Choosing moments to bound the energy of 1-phenylnaphthalene in the Hubbard model

The molecule is C₁₆H₁₂, with the SMILES c1ccc(-c2cccc3ccccc23)cc1. Its 16 carbons, numbered in that order, have one π orbital each, and the 18 bonds are 1–2–…–14, 15–16, 1–16, 4–15, 5–14 and 9–14. The Hamiltonian is H = −t Σ hᵢⱼ + U Σ nᵢ↑nᵢ↓, where hᵢⱼ = Σσ (c†ᵢσ cⱼσ + h.c.) hops along a bond. Here t = 1 and U = 1.5, so energies are in units of t.

E₀ is the lowest energy of this finite lattice model with 16 π electrons. Which of 10 families of constraints raise a lower bound on it most cheaply?

Bounds are rounded outwards (lower ones down, upper ones up). Unless stated otherwise, gaps and percentages come from the printed numbers.

The Hückel levels are ±2.413, ±2.055, ±1.637, ±1.414, ±1 (three times) and ±0.522, so 16 free electrons close a shell below a gap of 1.044, at a total of −22.08. With the interaction, the best determinant found gives E₀ ≤ −16.08443, and a matrix-product state of bond dimension 200 gives E₀ ≤ −16.66752. Their difference, 0.58309, serves as the correlation energy.

A ground state makes the matrix ⟨A†B⟩ positive semidefinite for A, B in any list of operators, and has ⟨A†(Σnᵢ − 16)⟩ = 0, so the least ⟨H⟩ under these conditions is a lower bound. The first list has 1, cᵢσ, nᵢ, nᵢ↑nᵢ↓, cᵢ↑cᵢ↓, the spins Sᵢ and their adjoints. Averaging over spin rotations, particle–hole conjugation and the symmetry (2↔16, 3↔15) leaves 440 unknown moments, and the bound is −22.08444, which up to rounding is no better than dropping the interaction. No state has the optimal moments found. They make atom 4 empty, single and double with probabilities p₀ = 0.000, p₁ = 1.000 and p₂ = 0.000, for which Cauchy–Schwarz limits √(⟨h₃₄⟩² + ⟨h₄₅⟩² + ⟨h₄,₁₅⟩²) to √(8p₁)(√p₀ + √p₂) = 0.00, yet they have √(1.227² + 0.771² + 1.227²) = 1.90.

At atom 4 the equations of motion are
  [c₄↑, H] = −c₃↑ − c₅↑ − c₁₅↑ + 1.5n₄↓c₄↑,
  [n₄↓c₄↑, H] = 1.5n₄↓c₄↑ − (n₄↓c₃↑ − S⁻₄c₃↓ + c†₃↓c₄↑c₄↓) − (n₄↓c₅↑ − S⁻₄c₅↓ + c†₅↓c₄↑c₄↓) − (n₄↓c₁₅↑ − S⁻₄c₁₅↓ + c†₁₅↓c₄↑c₄↓).
They suggest some of these 10 candidates, each taken together with adjoints, spin-rotated images and i ↔ j:
- Hubbard operators: nᵢ↓cᵢ↑ on the 16 atoms
- bond hops: c†ᵢσ cⱼσ′ on the 18 bonds
- bond pairs: cᵢσ cⱼσ′ on the 18 bonds
- spin-dressed electrons: Sᶻᵢcⱼ↑ + S⁻ᵢcⱼ↓ on the 18 bonds
- pair-dressed holes: c†ⱼ↓cᵢ↑cᵢ↓ on the 18 bonds
- spin-3/2 operators: S⁺ᵢcⱼ↓ on the 18 bonds
- spin-dressed Hubbard operators: Sᶻᵢ(nⱼ↓ − ½)cⱼ↑ + S⁻ᵢ(nⱼ↑ − ½)cⱼ↓ on the 18 bonds
- distant spin dressings: Sᶻᵢcₖ↑ + S⁻ᵢcₖ↓ on the 24 pairs i, k two bonds apart
- two-site density matrices: ρ ⪰ 0 on the 18 bonds
- three-site density matrices: ρ ⪰ 0 on the 24 connected triples

Each round tries every candidate left. The table gives the share of the remaining gap that it closes, and in brackets the moments that it adds. Of those that close at least 2% and a third of the round's largest share, the best per added moment is kept. A row ends when its family is kept, and too large means over 3500 moments. Nothing tried in round 6 reaches 2%, so we stop there. Figures for sets whose bounds aren't printed use unrounded values.

candidate | round 1 | round 2 | round 3 | round 4 | round 5 | round 6
Hubbard operators | 93% (136)
bond hops | 79% (609) | 0% (609) | 2% (588) | 5% (548) | too large | too large
bond pairs | 40% (222) | 0% (222) | 0% (201) | 0% (201) | 12% (180)
spin-dressed electrons | 0% (401) | 54% (572)
pair-dressed holes | 43% (367) | 10% (553) | 1% (951) | too large | too large | too large
spin-3/2 operators | 0% (255) | 0% (240) | 3% (179) | 0.1% (110) | 0% (110) | 0% (110)
spin-dressed Hubbard operators | 0% (441) | 23% (572) | 20% (911) | too large | too large | too large
distant spin dressings | 0% (618) | 24% (866) | 33% (1410)
two-site density matrices | 27% (15) | 0% (0) | 0% (0) | 0% (0) | 0% (0) | 0% (0)
three-site density matrices | 65% (745) | 11% (690) | 4% (589) | 6% (549)

round | added | moments | largest block | seconds for the kept set | E₀ ≥ | gap/correlation energy
1 | Hubbard operators | 576 | 28 | 0.3 | −17.04205 | 64%
2 | spin-dressed electrons | 1148 | 58 | 1.5 | −16.84131 | 30%
3 | distant spin dressings | 2558 | 98 | 11 | −16.78341 | 20%
4 | three-site density matrices | 3107 | 98 | 22 | −16.77639 | 19%
5 | bond pairs | 3287 | 98 | 26 | −16.76384 | 17%

The spin-dressed electrons work together with the Hubbard operators: they raise the bound by under 0.001 in round 1, but by 0.20074 in round 2. Once the Hubbard operators are in, the gain from bond hops falls from 4.298 to under 0.001. Leaving one family out of the final set multiplies its gap by 3.3 (Hubbard operators), 2.0 (spin-dressed electrons), 1.63 (distant spin dressings), 1.20 (three-site density matrices) and 1.13 (bond pairs).

Here are some uncertified moments of the optima found, beside the symmetry-averaged trial state's. Spin correlations are left out where the energy needn't fix them yet.

moment | round 1 | round 2 | round 5 | trial state
⟨n₁↑n₁↓⟩ | 0.171 | 0.187 | 0.190 | 0.199
⟨n₂↑n₂↓⟩ | 0.177 | 0.189 | 0.192 | 0.199
⟨n₃↑n₃↓⟩ | 0.169 | 0.185 | 0.190 | 0.199
⟨n₄↑n₄↓⟩ | 0.183 | 0.199 | 0.203 | 0.209
⟨n₅↑n₅↓⟩ | 0.174 | 0.193 | 0.198 | 0.207
⟨n₆↑n₆↓⟩ | 0.167 | 0.184 | 0.188 | 0.199
⟨n₇↑n₇↓⟩ | 0.175 | 0.188 | 0.189 | 0.199
⟨h₁₂⟩ | 1.261 | 1.271 | 1.271 | 1.280
⟨h₂₃⟩ | 1.306 | 1.312 | 1.309 | 1.315
⟨h₃₄⟩ | 1.162 | 1.179 | 1.188 | 1.199
⟨h₄₅⟩ | 0.804 | 0.785 | 0.775 | 0.749
⟨h₅₆⟩ | 1.232 | 1.265 | 1.281 | 1.304
⟨h₅,₁₄⟩ | 0.986 | 0.996 | 1.000 | 1.001
⟨h₆₇⟩ | 1.221 | 1.213 | 1.197 | 1.196
⟨S₁·S₂⟩ | – | −0.230 | −0.223 | −0.214
⟨S₂·S₃⟩ | – | −0.243 | −0.235 | −0.226
⟨S₃·S₄⟩ | – | −0.198 | −0.187 | −0.185
⟨S₄·S₅⟩ | – | −0.100 | −0.082 | −0.067
⟨S₅·S₆⟩ | – | −0.233 | −0.228 | −0.221
⟨S₅·S₁₄⟩ | – | −0.144 | −0.131 | −0.124

With the multipliers checked in interval arithmetic, the families kept give −16.76384 ≤ E₀ ≤ −16.66752. For other values of U, here is the bracket with the first list and Hubbard operators, and the share of it that one more family closes.

U | 1 | 2 | 4 | 8 | 16
E₀ ≤ | −18.341 | −15.125 | −10.339 | −5.793 | −3.002
E₀ ≥ | −18.521 | −15.738 | −11.839 | −7.623 | −4.274
bond hops | 0% | 0% | 0% | 0% | 0%
bond pairs | 0% | 0% | 0% | 0% | 0%
spin-dressed electrons | 51% | 54% | 50% | 50% | 54%
pair-dressed holes | 10% | 9% | 7% | 4% | 2%
spin-3/2 operators | 0% | 0% | 0% | 0% | 0%
spin-dressed Hubbard operators | 22% | 24% | 29% | 46% | 56%
distant spin dressings | 24% | 23% | 19% | 16% | 10%
two-site density matrices | 0% | 0% | 0% | 0% | 0%
three-site density matrices | 10% | 12% | 17% | 28% | 40%